The saturation field of the Hubbard model on the chain of linked pentagons

Spin-½ electrons move on an infinite one-dimensional lattice with sites A, B, C, D and E in each cell. Each cell's bonds, with the far end's cell offset in brackets, are of four types:
  α (in pentagons): A–B, C–D, with t = 1
  β (in pentagons): A–E, D–E, with t = 1
  γ (in pentagons): B–C, with t = 1
  δ (links): D–A(1), with t = 1.5
Coordination numbers are 3 for A and D, and 2 for B, C and E.

  H = −Σ_bonds t T_ij + Σ_sites U d_i,

with T_ij = Σ_σ (c†_iσ c_jσ + h.c.), n_i = n_i↑ + n_i↓ and d_i = n_i↑ n_i↓. Here U = 12. There is n = 1 electron per site. A field adds −ω times the total Sᶻ. What is the least ω = ω_c at which the state with all spins up is a ground state?

Bounds are rounded outwards (lower ones down, upper ones up), and Lanczos's values of Δ up. Percentages come from the printed bounds.

A lower bound on ω_c. The polarized state cannot hop, and is an eigenstate of H with energy 0 per site. If one flipped spin changes H by Δ, a dilute gas of them wins for ω < −Δ. Apply 2 S⁻_A + 2 S⁻_D − S⁻_E, summed over the cells R with phase exp(ikR) at k = π. Lanczos's recursion from this state has the diagonal elements 0, 12, 102924/8897, ≈7.1065, ≈6.8925 and squared couplings 124/9, 287/36, ≈11.339, ≈37.439. Numbers marked ≈ are rounded from exact fractions, which the later steps use. Two vectors give Δ = 6 − √(36 + 124/9) ≤ −1.0553, and further ones −1.1044, −1.1106 and −1.1217.
A larger basis has every configuration, up to translation, that H reaches in a few steps from a flip within one site. With 151 of them, the lowest Δ is about −1.082 at k = 0, −1.085 at π/6, −1.094 at π/3, −1.106 at π/2, −1.118 at 2π/3, −1.125 at 5π/6 and −1.128 at π. At k = π the proved bounds are:
steps | configurations | ω_c is at least
1 | 17 | 1.0795
2 | 35 | 1.1265
3 | 51 | 1.1281
Going on to 201 configurations adds nothing at this precision.
The flip can also fall apart. A hole at k = π changes H by at most −2.5615, and a distant down electron at k = 0 by at most 9.2193, which together prove nothing.

An upper bound. Spread the terms of one cell of H − ωSᶻ − μ Σ n_i over equivalent places in a cluster operator h, or in several (I, II, …). The whole is then a positive sum of symmetric copies of these, so if all spins up is lowest in each, it is an exact ground state. The table has the least ω for which this was proved, with each type of term's total shared equally and with the shares optimized. In equal sharing, each of several clusters counts once for every symmetric copy that it has per cell. The equivalent sites are A ~ D and B ~ C. Sites are named by position, so B1 is site B of cell 1.
row | sites | bonds | equal weights | optimized | excess over 1.1281 | seconds
(a) | D0 A1; B0 C0; A0 B0; A0 E0 | 1δ; 1γ; 1α; 1β | 4.817 | 2.075 | 84% | 0.1
(b) | C0 D0 A1; D0 E0 A1; A0 B0 C0 | 1α 1δ; 1β 1δ; 1α 1γ | 3.144 | 1.499 | 33% | 0.3
(c) | A0 B0 C0; D0 E0 A1 | 1α 1γ; 1β 1δ | 2.487 | 1.528 | 35% | 0.2
(d) | C0 D0 E0 A1; B0 C0 D0 A1 | 1α 1β 1δ; 1α 1γ 1δ | 2.922 | 1.321 | 17% | 0.6
(e) | C0 D0 E0 A1; A0 B0 C0 D0 | 1α 1β 1δ; 2α 1γ | 2.691 | 1.308 | 16% | 0.5
(f) | B0 C0 D0 E0 A1 | 1α 1β 1γ 1δ | 2.136 | 1.286 | 14% | 0.3
(g) | A0 B0 C0 D0 E0 A1 | 2α 2β 1γ 1δ | 1.881 | 1.167 | 3.4% | 1
(h) | D0 A1 B1 C1 D1 E1 A2 | 2α 2β 1γ 2δ | 1.514 | 1.146 | 1.6% | 3

Row (a), with sites numbered from 1 as listed, has bonds δ 12 in I, γ 12 in II, α 12 in III and β 12 in IV. At ω = 2.08 and μ = 5.081, take
  h on I = −1.5 T_12 + 18.459(d_1 + d_2)/2 − 8.31(n_1 + n_2)/2 − 1.782(Sᶻ_1 + Sᶻ_2)/2.
  h on II = −T_12 + 5.637(d_1 + d_2)/2 − 0.98(n_1 + n_2)/2 − 2.08(Sᶻ_1 + Sᶻ_2)/2.
  h on III = −2 T_12 − 0.402 d_1 + 18.363 d_2 + 0.2 n_1 − 9.182 n_2 − 1.188 Sᶻ_1 − 2.08 Sᶻ_2.
  h on IV = −2 T_12 + 5.943 d_1 + 12 d_2 − 2.052 n_1 − 5.081 n_2 − 1.19 Sᶻ_1 − 2.08 Sᶻ_2.
All spins up has −9.201, −2.02, −10.616 and −8.768. With Sᶻ lower by ½, 1, 3/2, … the lowest levels exceed that by about 3.10, 0.002, 3.99, 1.78 on I; 0.01, 0.003, 1.05, 2.08 on II; 0.0006, 0.004, 2.04, 3.27 on III; 1.74, 0.004, 3.64, 3.27 on IV. So ω_c ≤ 2.08. The table's 2.075 has a separate certificate, not shown, with less rounded coefficients.

Row (c) has bonds α 12, γ 23 in I and β 12, δ 13 in II. At ω = 1.53 and μ = 6, take
  h on I = −2 T_12 − T_23 + 1.466 d_1 + 23.089 d_2 + 0.911 d_3 − 0.733 n_1 − 11.545 n_2 − 0.455 n_3 − 0.864 Sᶻ_1 − 2.603 Sᶻ_2 − 0.457 Sᶻ_3.
  h on II = −2 T_12 − 1.5 T_13 + 22.926 d_1 − 0.392 d_3 + 12 d_2 − 11.463 n_1 + 0.196 n_3 − 6 n_2 − 1.414 Sᶻ_1 − 0.782 Sᶻ_3 − 1.53 Sᶻ_2.
All spins up has −14.695 and −19.13. The levels exceed that by about 0.52, 0.002, 0.59, 0.39, 3.73, 3.92 on I; 0.0007, 0.001, 0.58, 1.09, 2.93, 3.73 on II. So ω_c ≤ 1.53. The table's 1.528 has a separate certificate.

Row (e) has bonds α 12, β 23, δ 24 in I and α 12 34, γ 23 in II. At ω = 1.31 and μ = 5.998, take
  h on I = −1.355 T_12 − 2 T_23 − 1.5 T_24 + 24.287 d_2 − 0.388 d_4 + 9.374 d_1 + 12 d_3 − 12.144 n_2 + 0.194 n_4 − 4.688 n_1 − 5.998 n_3 − 1.708 Sᶻ_2 − 0.763 Sᶻ_4 − 1.04 Sᶻ_1 − 1.31 Sᶻ_3.
  h on II = −0.645(T_12 + T_34)/2 − T_23 + 0.101(d_1 + d_4)/2 + 14.626(d_2 + d_3)/2 − 0.046(n_1 + n_4)/2 − 7.308(n_2 + n_3)/2 − 0.149(Sᶻ_1 + Sᶻ_4)/2 − 1.58(Sᶻ_2 + Sᶻ_3)/2.
All spins up has −25.0465 and −8.2185. The levels exceed that by about 0.0007, 0.002, 0.46, 0.87, 1.45, 1.85, 4.04, 4.82 on I; 0.03, 0.0009, 0.03, 0.02, 0.33, 0.37, 1.67, 1.73 on II. So ω_c ≤ 1.31. The table's 1.308 has a separate certificate.

Row (g) has bonds α 12 34, β 15 45, γ 23, δ 46. At ω = 1.17 and μ = 5.999, take
  h = −0.191 T_12 − 1.809 T_34 − 0.544 T_15 − 1.456 T_45 − T_23 − 1.5 T_46 − 0.046 d_1 + 23.264 d_4 + 0.782 d_6 + 4.067 d_2 + 19.933 d_3 + 12 d_5 + 0.022 n_1 − 11.613 n_4 − 0.407 n_6 − 1.945 n_2 − 10.053 n_3 − 5.999 n_5 − 0.176 Sᶻ_1 − 1.426 Sᶻ_4 − 0.738 Sᶻ_6 − 0.244 Sᶻ_2 − 2.096 Sᶻ_3 − 1.17 Sᶻ_5.
All spins up has −32.92. The levels exceed that by about 0.00003, 0.002, 0.01, 0.02, 0.10, 0.17, 1.09, 1.27, 2.86, 3.05, 5.63, 5.85. So ω_c ≤ 1.17. The table's 1.167 has a separate certificate.

Row (h) is best, and equal weights reach only 1.514. Result: 1.1281 ≤ ω_c ≤ 1.146. So no larger complex can lie more than 0.0179 per flip below the best of the trial states. The upper bound comes from row (h), by a separate certificate that is not shown.